Uncertainty principles compared for a quadratic-plus-quartic potential in two dimensions

(a) A particle in two dimensions has H = −∇² + V with V = r⁴ − 2r² (ħ²/2m = 1). E₀ is its lowest energy. Find which inequalities for the kinetic energy T bound E₀, and how well.
(b) E₀ is its lowest energy with angular momentum ℓ = 1. The rest is as in (a).
(c) E₀ is its lowest energy with angular momentum ℓ = 3. The rest is as in (a).

Bounds are rounded outwards (lower ones down, upper ones up). Gaps and percentages come from the rounded numbers as printed.

(a) The ground state has no node, so work among radial states. Here ∇²ψ = ψ″ + ψ′/r, with weight r.

The radial field r^q has divergence (q + 1)r^(q − 1), so Cauchy–Schwarz gives 4T⟨r^(2q)⟩ ≥ (q + 1)²⟨r^(q − 1)⟩². The power means ⟨r^k⟩^(1/k) grow with k.

Hardy, q = −1. T ≥ 0, so H ≥ U = r⁴ − 2r², and
  U + 1 = r⁴ − 2r² + 1 = (r² − 1)² ≥ 0
gives E₀ ≥ −1.

Coulomb, q = 0. With s = 1/⟨1/r⟩, T ≥ 1/(4s²). But ⟨r²⟩ ≥ s² points the wrong way for −2r², so the minimum of s⁴ − 2s² + 1/(4s²), about −0.7627, is not shown to be a bound.

Heisenberg, q = 1. With s = √⟨r²⟩, T ≥ 1/s², while ⟨r⁴⟩ ≥ s⁴ and ⟨r²⟩ = s². So ⟨H⟩ ≥ F = s⁴ − 2s² + 1/s², and
  s²(F + 1/6) = s⁶ − 2s⁴ + s²/6 + 1 = (s² − 4/3)²(s² + 23/48) + (3/16)(s² − 8/9)² ≥ 0
gives E₀ ≥ −1/6 > −0.17.

Upper bound. The mean energy of any trial state is at least E₀. The state ψ = e^(−ar²/2) has ⟨rⁿ⁺²⟩/⟨rⁿ⟩ = (n + 2)/(2a), and kinetic energy a. So ⟨H⟩ = a + 2/a² − 2/a, which has a minimum near a = 1.18, and a = 4/3 gives E₀ ≤ 4/3 + 9/8 − 3/2 = 23/24 < 0.96.

A more flexible state does better. Take ψ = (1 + r²)φ with φ = e^(−r²), so that ψ′/φ = −2r³. Averaging over the normalized φ², ⟨rⁿ⁺²⟩/⟨rⁿ⟩ = (n + 2)/4, so ⟨r²⟩ = 1/2, ⟨r⁴⟩ = 1/2, ⟨r⁶⟩ = 3/4 and ⟨r⁸⟩ = 3/2. Then
  norm = ⟨r⁴ + 2r² + 1⟩ = 1/2 + 1 + 1 = 5/2
  kinetic = ⟨4r⁶⟩ = 3
  potential = ⟨r⁸ − 3r⁴ − 2r²⟩ = 3/2 − 3/2 − 1 = −1
and E₀ ≤ (3 − 1)/(5/2) = 4/5 = 0.8.

So −0.17 ≤ E₀ ≤ 0.80, a gap of 54% of the zero-point energy (1.79). Numerically (uncertified) E₀ ≈ 0.785. On the same scale the lower bounds −1.00 and −0.17 miss it by 100% and 53%, and the upper bounds 0.96 and 0.80 by 9.8% and 0.84%.

(b) Writing ψ = re^(iθ)f(r) makes f a radial function in 4 dimensions, with ∇²f = f″ + 3f′/r and weight r³.

The radial field r^q has divergence (q + 3)r^(q − 1), so Cauchy–Schwarz gives 4T⟨r^(2q)⟩ ≥ (q + 3)²⟨r^(q − 1)⟩².

Hardy, q = −1. T ≥ ⟨1/r²⟩, so H ≥ U = r⁴ − 2r² + 1/r², and
  r²(U + 1/6) = r⁶ − 2r⁴ + r²/6 + 1 = (r² − 4/3)²(r² + 23/48) + (3/16)(r² − 8/9)² ≥ 0
gives E₀ ≥ −1/6 > −0.167.

Coulomb, q = 0. With s = 1/⟨1/r⟩, T ≥ 9/(4s²). But ⟨r²⟩ ≥ s² points the wrong way for −2r², so the minimum of s⁴ − 2s² + 9/(4s²), about 0.7500, is not shown to be a bound.

Heisenberg, q = 1. With s = √⟨r²⟩, T ≥ 4/s², while ⟨r⁴⟩ ≥ s⁴ and ⟨r²⟩ = s². So ⟨H⟩ ≥ F = s⁴ − 2s² + 4/s², and
  s²(F − 11/6) = s⁶ − 2s⁴ − 11s²/6 + 4 = (s² − 5/3)²(s² + 23/24) + (3/8)(s² − 17/9)² ≥ 0
gives E₀ ≥ 11/6 > 1.833.

Upper bound. The state f = e^(−ar²/2) has ⟨rⁿ⁺²⟩/⟨rⁿ⟩ = (n + 4)/(2a), and kinetic energy 2a. So ⟨H⟩ = 2a + 6/a² − 4/a, which has a minimum near a = 1.46, and a = 3/2 gives E₀ ≤ 3 + 8/3 − 8/3 = 3.

A more flexible state does better. Take f = (1 + 5r²/4)φ with φ = e^(−9r²/8), so that f′/φ = r/4 − 45r³/16. Averaging over the normalized φ², ⟨rⁿ⁺²⟩/⟨rⁿ⟩ = 2(n + 4)/9, so ⟨r²⟩ = 8/9, ⟨r⁴⟩ = 32/27, ⟨r⁶⟩ = 512/243 and ⟨r⁸⟩ = 10240/2187. Then
  norm = ⟨25r⁴/16 + 5r²/2 + 1⟩ = 50/27 + 20/9 + 1 = 137/27
  kinetic = ⟨2025r⁶/256 − 45r⁴/32 + r²/16⟩ = 50/3 − 5/3 + 1/18 = 271/18
  potential = ⟨25r⁸/16 − 5r⁶/8 − 4r⁴ − 2r²⟩ = 16000/2187 − 320/243 − 128/27 − 16/9 = −1136/2187
and E₀ ≤ (271/18 − 1136/2187)/(137/27) = 63581/22194 < 2.865.

So 1.833 ≤ E₀ ≤ 2.865, a gap of 27% of the height above the bottom of the well (3.84). Numerically (uncertified) E₀ ≈ 2.8431. On the same scale the lower bounds −0.167 and 1.833 miss it by 78% and 26%, and the upper bounds 3.000 and 2.865 by 4.1% and 0.57%.

(c) Writing ψ = r³e^(3iθ)f(r) makes f a radial function in 8 dimensions, with ∇²f = f″ + 7f′/r and weight r⁷.

The radial field r^q has divergence (q + 7)r^(q − 1), so Cauchy–Schwarz gives 4T⟨r^(2q)⟩ ≥ (q + 7)²⟨r^(q − 1)⟩².

Hardy, q = −1. T ≥ 9⟨1/r²⟩, so H ≥ U = r⁴ − 2r² + 9/r², and
  r²(U − 112/25) = r⁶ − 2r⁴ − 112r²/25 + 9 = r²(r² − 2)² + 2(r² − 53/25)² + 7/625 ≥ 0
gives E₀ ≥ 112/25 = 4.48.

Coulomb, q = 0. With s = 1/⟨1/r⟩, T ≥ 49/(4s²). But ⟨r²⟩ ≥ s² points the wrong way for −2r², so the minimum of s⁴ − 2s² + 49/(4s²), about 6.006, is not shown to be a bound.

Heisenberg, q = 1. With s = √⟨r²⟩, T ≥ 16/s², while ⟨r⁴⟩ ≥ s⁴ and ⟨r²⟩ = s². So ⟨H⟩ ≥ F = s⁴ − 2s² + 16/s², and
  s²(F − 38/5) = s⁶ − 2s⁴ − 38s²/5 + 16 = s²(s² − 5/2)² + 3(s² − 277/120)² + 71/4800 ≥ 0
gives E₀ ≥ 38/5 = 7.6.

Upper bound. Take f = φ = r e^(−7r²/6), so that f′/φ = 1/r − 7r/3. Averaging over the normalized φ², ⟨rⁿ⁺²⟩/⟨rⁿ⟩ = 3(n + 10)/14, so ⟨1/r²⟩ = 7/12, ⟨r²⟩ = 15/7 and ⟨r⁴⟩ = 270/49. Then
  kinetic = ⟨49r²/9 − 14/3 + 1/r²⟩ = 35/3 − 14/3 + 7/12 = 91/12
  potential = ⟨r⁴ − 2r²⟩ = 270/49 − 30/7 = 60/49
and E₀ ≤ 91/12 + 60/49 = 5179/588 < 8.808.

A more flexible state does better. Take f = (1 + 3r²/2)φ with φ = e^(−5r²/4), so that f′/φ = r/2 − 15r³/4. Averaging over the normalized φ², ⟨rⁿ⁺²⟩/⟨rⁿ⟩ = (n + 8)/5, so ⟨r²⟩ = 8/5, ⟨r⁴⟩ = 16/5, ⟨r⁶⟩ = 192/25 and ⟨r⁸⟩ = 2688/125. Then
  norm = ⟨9r⁴/4 + 3r² + 1⟩ = 36/5 + 24/5 + 1 = 13
  kinetic = ⟨225r⁶/16 − 15r⁴/4 + r²/4⟩ = 108 − 12 + 2/5 = 482/5
  potential = ⟨9r⁸/4 − 3r⁶/2 − 5r⁴ − 2r²⟩ = 6048/125 − 288/25 − 16 − 16/5 = 2208/125
and E₀ ≤ (482/5 + 2208/125)/13 = 14258/1625 < 8.775.

So 7.600 ≤ E₀ ≤ 8.775, a gap of 12% of the height above the bottom of the well (9.76). Numerically (uncertified) E₀ ≈ 8.7550. On the same scale the lower bounds 4.480 and 7.600 miss it by 44% and 12%, and the upper bounds 8.808 and 8.775 by 0.54% and 0.20%.